Three qubits on a triangle with XY exchange, and two modes with transverse coupling

With Pauli matrices X, Y, Z and untruncated oscillators a and b, in units of a's quantum,
H = 1.5(Z₁ + Z₂) + 3Z₃ + 0.25(X₁X₂ + Y₁Y₂ + X₁X₃ + Y₁Y₃ + X₂X₃ + Y₂Y₃) + a†a + b†b + 0.6(X₁ + X₂ + X₃)(a + a†) + 0.4(X₁ − X₃)(b + b†).
Bound the ground energy E from below, by sums of squares and by constraints on the ground state's moments.

Bounds are rounded outwards (lower ones down, upper ones up). Gaps and percentages come from the printed numbers, unless stated otherwise.

H is real and commutes with Z₁Z₂Z₃(−1)^(a†a + b†b). A Ritz state with up to 12 quanta gives E ≤ −6.34053394, which is S ≈ 0.341 below the uncoupled level at −6.000. Dropping the squares A†A with A = 0.6(X₁ + X₂ + X₃) + a and A†A with A = 0.4(X₁ − X₃) + b leaves −1.4 + 1.5(Z₁ + Z₂) + 3Z₃ − 0.47(X₁X₂ + X₂X₃) + 0.25(Y₁Y₂ + Y₁Y₃ + Y₂Y₃) − 0.15X₁X₃, so E ≥ −7.5604, a gap of 3.6 S.

Any other squares A†A may be dropped too, if what remains acts on the qubits alone. Letting A combine a, a†, b, b† and qubit operators of the same symmetry gives −6.3610, closing 98% of that gap. Further terms in A, the best pair first, with the runners-up in brackets:
Z₁Z₃a and Z₁Z₃a†: −6.3471, 99% closed (in their place, the pair with X₁X₂a would reach about −6.3481 and that with Z₁a −6.3485).

Pruned and rounded, such a certificate is H = R + Σ Qᵢⱼvᵢ†vⱼ, with Q positive semidefinite and given by its lower triangle:
v = (X₁, iY₁, X₂, iY₂, X₃, iY₃, a, a†, b, b†),
Q = [0.763; −0.638, 0.567; 0.366, −0.314, 0.418; −0.329, 0.301, −0.369, 0.348; −0.083, 0.051, 0.497, −0.448, 1.241; 0.075, −0.042, −0.476, 0.44, −1.195, 1.161; 0.379, −0.235, 0.377, −0.242, 0.336, −0.274, 0.779; 0.221, −0.235, 0.223, −0.242, 0.264, −0.274, 0, 0.221; 0.263, −0.127, −0.002, −0.007, −0.233, 0.162, −0.02, 0, 0.947; 0.137, −0.127, 0.002, −0.007, −0.167, 0.162, 0, 0.02, 0, 0.053].
Expanding reproduces H's terms with oscillators, for example:
X₁a: 0.379 + 0.221 = 0.6
X₂a: 0.377 + 0.223 = 0.6
X₃a: 0.336 + 0.264 = 0.6
X₁b: 0.263 + 0.137 = 0.4
X₃b: −0.233 − 0.167 = −0.4
a†a: 0.779 + 0.221 = 1
b†b: 0.947 + 0.053 = 1
iY₁a: 0.235 − 0.235 = 0
iY₂a: 0.242 − 0.242 = 0
iY₃a: 0.274 − 0.274 = 0
What remains is R = −4.772 + 0.224Z₁ + 0.762Z₂ + 0.61Z₃ − 0.482X₁X₂ − 0.352Y₁Y₂ + 0.416X₁X₃ + 0.334Y₁Y₃ − 0.744X₂X₃ − 0.63Y₂Y₃, whose lowest eigenvalue gives E ≥ −6.38. This short version closes 97% of the first gap.

Allowing every A that is linear in the oscillators is the same as minimizing ⟨H⟩ over moments of degree 2 with all ⟨A†A⟩ ≥ 0, and gives −6.3405409. An eigenstate also has ⟨[H, O]⟩ = 0, which that optimum violates. Of the most violated cases, these four gain most, with shares from unrounded bounds:
[H, X₁X₂ab] = −0.4X₂a − 0.6(X₁b + X₂b) + 0.4X₁X₂X₃a − 0.6X₁X₂X₃b − 2X₁X₂ab + 3i(X₁Y₂ab + Y₁X₂ab) − 0.5i(X₁Z₂Y₃ab + Z₁X₂Y₃ab) has the mean −4.8e-4. Imposed alone, it closes under 1% of what is left.
[H, X₁X₃b²] = 0.8(X₁b − X₃b) − 2X₁X₃b² + 6iX₁Y₃b² + 3iY₁X₃b² − 0.5i(X₁Y₂Z₃b² + Z₁Y₂X₃b²) has the mean 7.5e-4. Imposed alone, it closes under 1% of what is left.
[H, X₂X₃b²] = 0.8X₂b − 0.8X₁X₂X₃b − 2X₂X₃b² + 6iX₂Y₃b² + 3iY₂X₃b² − 0.5i(Y₁X₂Z₃b² + Y₁Z₂X₃b²) has the mean 5.5e-4. Imposed alone, it closes under 1% of what is left.
[H, X₁X₂b²] = −0.8X₂b + 0.8X₁X₂X₃b − 2X₁X₂b² + 3i(X₁Y₂b² + Y₁X₂b²) − 0.5i(X₁Z₂Y₃b² + Z₁X₂Y₃b²) has the mean 4.4e-4. Imposed alone, it closes under 1% of what is left.
A ground state has ⟨O†[H, O]⟩ ≥ 0 as well, since O cannot lower its energy. The cases that limit the fourth moments are
O = a²: ⟨1.2(X₁a†²a + X₂a†²a + X₃a†²a) + 2a†²a²⟩ ≤ 0.
O = ab: ⟨0.4(X₁a†b†a − X₃a†b†a) + 0.6(X₁a†b†b + X₂a†b†b + X₃a†b†b) + 2a†b†ab⟩ ≤ 0.
O = b²: ⟨0.8(X₁b†²b − X₃b†²b) + 2b†²b²⟩ ≤ 0.

In the table O runs over the products whose commutator fits the degree, and ⟨Oᵢ†[H, Oⱼ]⟩ is a positive matrix. A row keeps the bound from a subset of its constraints if that came out higher.
constraints | moments | lower bound | gap/S | time
degree 2: squares | 251 | −6.3405409 | 2.0e-5 | 0.1 s
and [H, O] | 251 | −6.3405358 | 5.5e-6 | 0.1 s
and O†[H, O] | 251 | −6.3405358 | 5.5e-6 | 0.5 s
degree 4: squares alone | 1143 | −6.3405409 | 2.0e-5 | 2 s
and O†[H, O] for O = a², ab, b² | 1143 | −6.3405355 | 4.6e-6 | 3 s
and [H, O] | 1143 | −6.34053448 | 1.6e-6 | 5 s
and O†[H, O] | 1143 | −6.34053448* | 1.6e-6 | 40 s
*Proved, but the solver was too inaccurate to tell whether these constraints give more.
Squares of degree 4 alone gain nothing, as their quartic terms cannot cancel. The solver's residuals are bounded with the ground state's ‖aᵏψ‖ ≤ 1.8ᵏ and ‖bᵏψ‖ ≤ 0.8ᵏ, which follow from taking those powers for O. Maximizing ⟨H⟩ under the last row's constraints gives E ≤ −6.3359 with no trial state.

With ⟨H⟩ held below the Ritz bound, the sixth row encloses these moments of the equal mixture of ground states:
moment | first row's optimum (uncertified) | proved
⟨Z₁⟩ | −0.905 | [−0.9049, −0.9048]
⟨Z₂⟩ | −0.928 | [−0.9279, −0.9278]
⟨Z₃⟩ | −0.972 | [−0.9723, −0.9722]
⟨X₁X₂⟩ | 0.147 | [0.1471, 0.1472]
⟨Y₁Y₂⟩ | −0.019 | [−0.0187, −0.0186]
⟨X₁X₃⟩ | 0.049 | [0.0492, 0.0493]
⟨Y₁Y₃⟩ | −0.006 | [−0.0057, −0.0056]
⟨X₂X₃⟩ | 0.076 | [0.0759, 0.0760]
⟨Y₂Y₃⟩ | −0.007 | [−0.0073, −0.0072]